Where are the electrons of Dy³³⁺?

Dy³³⁺ (arsenic-like dysprosium) has 33 electrons and a fixed nucleus, with H = Σᵢ(−½∇ᵢ² − 66/rᵢ) + W (continuum, nonrelativistic, atomic units), where W sums 1/rᵢⱼ over 528 pairs. Let n count the electrons within R of the nucleus. Bound ⟨n⟩ in an exact ground state, of energy E, for R = 0.031, 0.11, 0.38 and 0.63 bohr.

Bounds are rounded outwards (lower ones down, upper ones up). The gap and percentages come from the printed numbers.

The Hartree–Fock determinant [Ar] 3d¹⁰ 4s² 4p³ ⁴S° gives E ≤ −11042. So for any number t, a lower bound L on H + tn gives, in the ground state, t⟨n⟩ ≥ L − E ≥ L + 11042. Smearing the 33 electrons to Gaussians of width s lowers their repulsion, and their difference from a screening charge (charges q shaped like exp(−r²/a²)) has a positive Coulomb energy. Dropping that square gives Onsager's inequality W ≥ Σᵢu(rᵢ) − D, with u(r) = maxₛ[Σq erf(r/√(a² + s²))/r − 1/(√(2π)s)] and D = ΣΣqq′/√(π(a² + a′²)). That leaves independent electrons, whose lowest levels we add up. At t = 0, (q, a) = (1.7, 0.022), (5.8, 0.063), (16.8, 0.17), (8.7, 0.39) gives D ≤ 2540.88 (the unrounded sum of self-energies near 52.4, 213, 662, 77.4 and cross terms near 167, 188, 42.7, 606, 144, 388). At a few radii, with one term for each Gaussian and the smeared electron's self-energy last, adding the terms as rounded:

r | best s | u(r) | screened charge 66 − ru
0.01 | 0.015 | 69 + 100 + 111 + 25 − 27 = 278 | 63.2
0.02 | 0.017 | 59 + 97 + 110 + 25 − 23 = 268 | 60.6
0.05 | 0.027 | 32.6 + 80.9 + 107.1 + 25.0 − 14.8 = 230.8 | 54.5
0.1 | 0.042 | 17.0 + 54.4 + 97.6 + 24.5 − 9.5 = 184.0 | 47.6
0.2 | 0.070 | 8.5 + 28.9 + 73.6 + 22.8 − 5.7 = 128.1 | 40.4
0.5 | 0.19 | 3.40 + 11.60 + 33.41 + 15.61 − 2.10 = 61.92 | 35.0
1 | 0.43 | 1.70 + 5.79 + 16.76 + 8.57 − 0.93 = 31.89 | 34.1

Lower bounds on the filled levels of −½∇² − 66/r + u are 1s² −1914.23, 2s² −351.47, 2p⁶ −338.68, 3s² −114.89, 3p⁶ −109.06, 3d¹⁰ −98.09, 4s² −53.75, 4p³ −51.25, so E ≥ −8689.77 − 2540.88 ≥ −11231. That gap, 189 or 1.7% of the upper bound's size, gets divided by t, so t can't be small, while a large t distorts the atom.

The term tn is a barrier of radius R for t > 0, which bounds the count from below, and a well for t < 0, which bounds it from above. The screening is refitted each time. The table has the best t tried from a round series, and, if that gives information, a smaller and a larger one.

R | t | L | count
0.031 | 500 | −10278 | ≥ 1.5
0.031 | 1000 | −9436 | ≥ 1.6
0.031 | 2000 | −8181 | ≥ 1.4
0.031 | −300 | −11860 | ≤ 2.8
0.031 | −700 | −12773 | ≤ 2.5
0.031 | −1500 | −14964 | ≤ 2.7
0.11 | 100 | −10286 | ≥ 7.5
0.11 | 200 | −9446 | ≥ 7.9
0.11 | 500 | −7838 | ≥ 6.4
0.11 | −70 | −11957 | ≤ 13.1
0.11 | −150 | −12868 | ≤ 12.2
0.11 | −300 | −14878 | ≤ 12.8
0.38 | 30 | −10401 | ≥ 21.3
0.38 | 70 | −9390 | ≥ 23.6
0.38 | 150 | −8192 | ≥ 19.0
0.38 | −70 | −13347 | ≤ 32.93
0.38 | −150 | −15936 | ≤ 32.7
0.38 | −300 | −20845 | ≤ 32.7
0.63 | 30 | −10303 | ≥ 24.6
0.63 | 70 | −9162 | ≥ 26.8
0.63 | 150 | −7708 | ≥ 22.2
0.63 | −700 | −34289 | ≤ 33.3 (no information)

For the barrier of height 1000 and radius 0.031, (q, a) = (1.4, 0.025), (6.2, 0.071), (17.5, 0.18), (7.8, 0.43) gives D ≤ 2381.66 and, per electron, the lower bounds 1s² −1241.08, 2p⁶ −314.03, 2s² −299.23, 3s² −104.64, 3p⁶ −103.77, 3d¹⁰ −100.66, 4s² −50.64, 4p³ −49.67, so H + tn ≥ −7053.59 − 2381.66 ≥ −9436. Hence ⟨n⟩ ≥ (−9436 + 11042)/1000 ≥ 1.6.

For the well of depth 700 and radius 0.031, (q, a) = (1.9, 0.021), (5.8, 0.057), (17.1, 0.17), (8.1, 0.38) gives D ≤ 2661.03 and, per electron, the lower bounds 1s² −2460.08, 2p⁶ −376.72, 2s² −375.16, 3s² −119.42, 3p⁶ −117.23, 3d¹⁰ −96.62, 4s² −55.26, 4p³ −53.91, so H + tn ≥ −10111.47 − 2661.03 ≥ −12773. Hence ⟨n⟩ ≤ (−12773 + 11042)/(−700) ≤ 2.5.

Taking the best rows, and that the count lies between 0 and 33:

R | subshells with ⟨r⟩ < R | determinant's count | certified count | enclosed charge 66 − ⟨n⟩
0.031 | 1s | 2.0 | 1.6 to 2.5 | 63.5 to 64.4
0.11 | 1s 2s 2p | 9.8 | 7.9 to 12.2 | 53.8 to 58.1
0.38 | 1s 2s 2p 3s 3p 3d | 28.0 | 23.6 to 32.7 | 33.3 to 42.4
0.63 | 1s 2s 2p 3s 3p 3d 4s 4p | 32.0 | 26.8 to 33.0 | 33.0 to 39.2

The intervals span 45%, 44%, 33% and 19% of the determinant's counts. On average at most 6.2 electrons lie beyond 0.63 bohr.